CH₃ torsion in alpha-methylstyrene: the A–E splitting

The CH₃ group of alpha-methylstyrene (SMILES C=C(C)c1ccccc1), with the dihedral C(also bonded to H and H)–C–C–C near 25°, turns about its C–C bond. In cm⁻¹, on 2π-periodic functions,

H = −5.36 d²/dφ² + V, V = 718(1 − cos 3φ)/2 − 35(1 − cos 6φ)/2.

V was fitted to MP2/def2-TZVP energies along a relaxed scan, and F = 5.36 comes from the reduced moment of inertia; the rounded numbers define H.

H mixes the waves exp(imφ) only within a class of m modulo 3. Let E_A and E_E be the lowest levels for m ≡ 0 and m ≡ 1, and bound δ = E_E − E_A. All claims are about this model, not about experiment.

Bounds, including derived ones, are rounded outwards (lower ones down, upper ones up). Widths, ratios and the difference of two Ritz values come from the printed numbers.

With c = cos 3φ, V = 324 − 359c + 35c² ≥ 0. The positive function exp(bc) has local energy Hψ/ψ = V + 48.24(bc − b²(1 − c²)). At b = 1.63 that is 195.8311 − 280.3688c + 163.1689c², least at c = 0.859, so by Barta's inequality both levels are at least 75.39.

In plane waves the diagonal is 5.36m² + 341.5, and m is coupled to m ± 3 by −179.5 and to m ± 6 by 8.75. For E_E keep the 5 waves m = −5, −2, 1, 4, 7, whose diagonal entries are 475.5, 362.94, 346.86, 427.26, 604.14. The lowest eigenvector of this block is about (0.251, 0.576, 0.657, 0.397, 0.127), and gives E_E ≤ 86.02.

Since V ≥ 0 and E_E ≤ 86.1, on the omitted waves H − E_E is at least the diagonal matrix 5.36m² − 86.1, which is 256.94 at m = −8, 449.9 at m = 10, 562.46 at m = −11 and 819.74 at m = 13, and larger beyond. Eliminating them (a Schur complement) therefore takes at most Σₘ H_am H_mb/(5.36m² − 86.1) from the block, as a matrix in a and b. The corners lose 179.5²/256.94 + 8.75²/562.46 = 125.54 at m = −5 and 179.5²/449.9 + 8.75²/819.74 = 71.710 at m = 7; the off-diagonal entries beside them lose −6.11 and −3.49, and the diagonal loses 0.298 at m = −2 and 0.170 at m = 4. With 76.04 subtracted from its diagonal, the lowered block has the positive pivots 273.9, 176.9, 99.42, 56.88, 0.052. So E_E ≥ 76.04.

Keeping more waves of least |m| in each class gives:

waves | E_A | E_E | δ | width/final δ | time
1 | ≤ 341.5 | ≤ 346.9 | no bound | – | 2 ms
3 | [−123, 115] | [−1680, 119] | [−1795, 242] | 4600000 | 9 ms
5 | [79.21, 84.98] | [76.04, 86.02] | [−9, 7] | 36000 | 20 ms
7 | [82.25, 82.38] | [82.19, 82.46] | [−0.19, 0.21] | 910 | 40 ms
9 | [82.2948, 82.2959] | [82.2946, 82.2978] | [−0.0013, 0.0030] | 9.8 | 50 ms
11 | [82.2950708, 82.2950726] | [82.2955096, 82.2955193] | [0.000437, 0.000449] | 0.027 | 70 ms
13 | [82.2950712017, 82.2950712032] | [82.2955115809, 82.2955115816] | [0.0004403777, 0.0004403799] | 5.0×10⁻⁶ | 100 ms

With 1 wave the omitted floor, 48.24 at |m| = 3, is not above the rounded upper bound 341.5, so E_A has no Schur bound. Barta's bound misses E_A by 6.9, or 16000 times δ, and the Schur bound overtakes it with 5 waves. The two levels' brackets separate with 11 waves. The difference of two Ritz values is no bound: with 9 waves it is 0.0019. For alpha-methylstyrene the splitting is 13.202 to 13.203 MHz, 8.22×10⁻⁵ of the free rotor's value 5.36 cm⁻¹.

Changing one thing at a time:

change | waves | E_A | δ | lower end/0.0004403777
CD₃ (F = 2.71) | 17 | [58.813, 58.814] | [8.704×10⁻⁷, 8.705×10⁻⁷] | 0.00198
CT₃ (F = 1.83) | 21 | [48.427, 48.428] | [8.353×10⁻⁹, 8.354×10⁻⁹] | 1.90×10⁻⁵
cos 6φ term dropped | 15 | [89.930, 89.931] | [0.000327100, 0.000327106] | 0.743
coefficient 718 lowered to 610 | 13 | [74.469, 74.470] | [0.001309, 0.001310] | 2.97
coefficient 718 raised to 830 | 15 | [89.749, 89.750] | [0.0001531, 0.0001532] | 0.348

Without the term in cos 6φ H is Mathieu's operator with q = 718/48.24 ≈ 14.8839. The deep-well formula 289.44·√(2/π)·q^(3/4)·exp(−4√q) gives 0.0003476, which is 1.06 times the certified 0.000327100.

Gaps and ratios use the printed bounds unless stated. Intermediate decimals and uncertified values are each rounded from full precision. The final splitting is the row with 13 waves.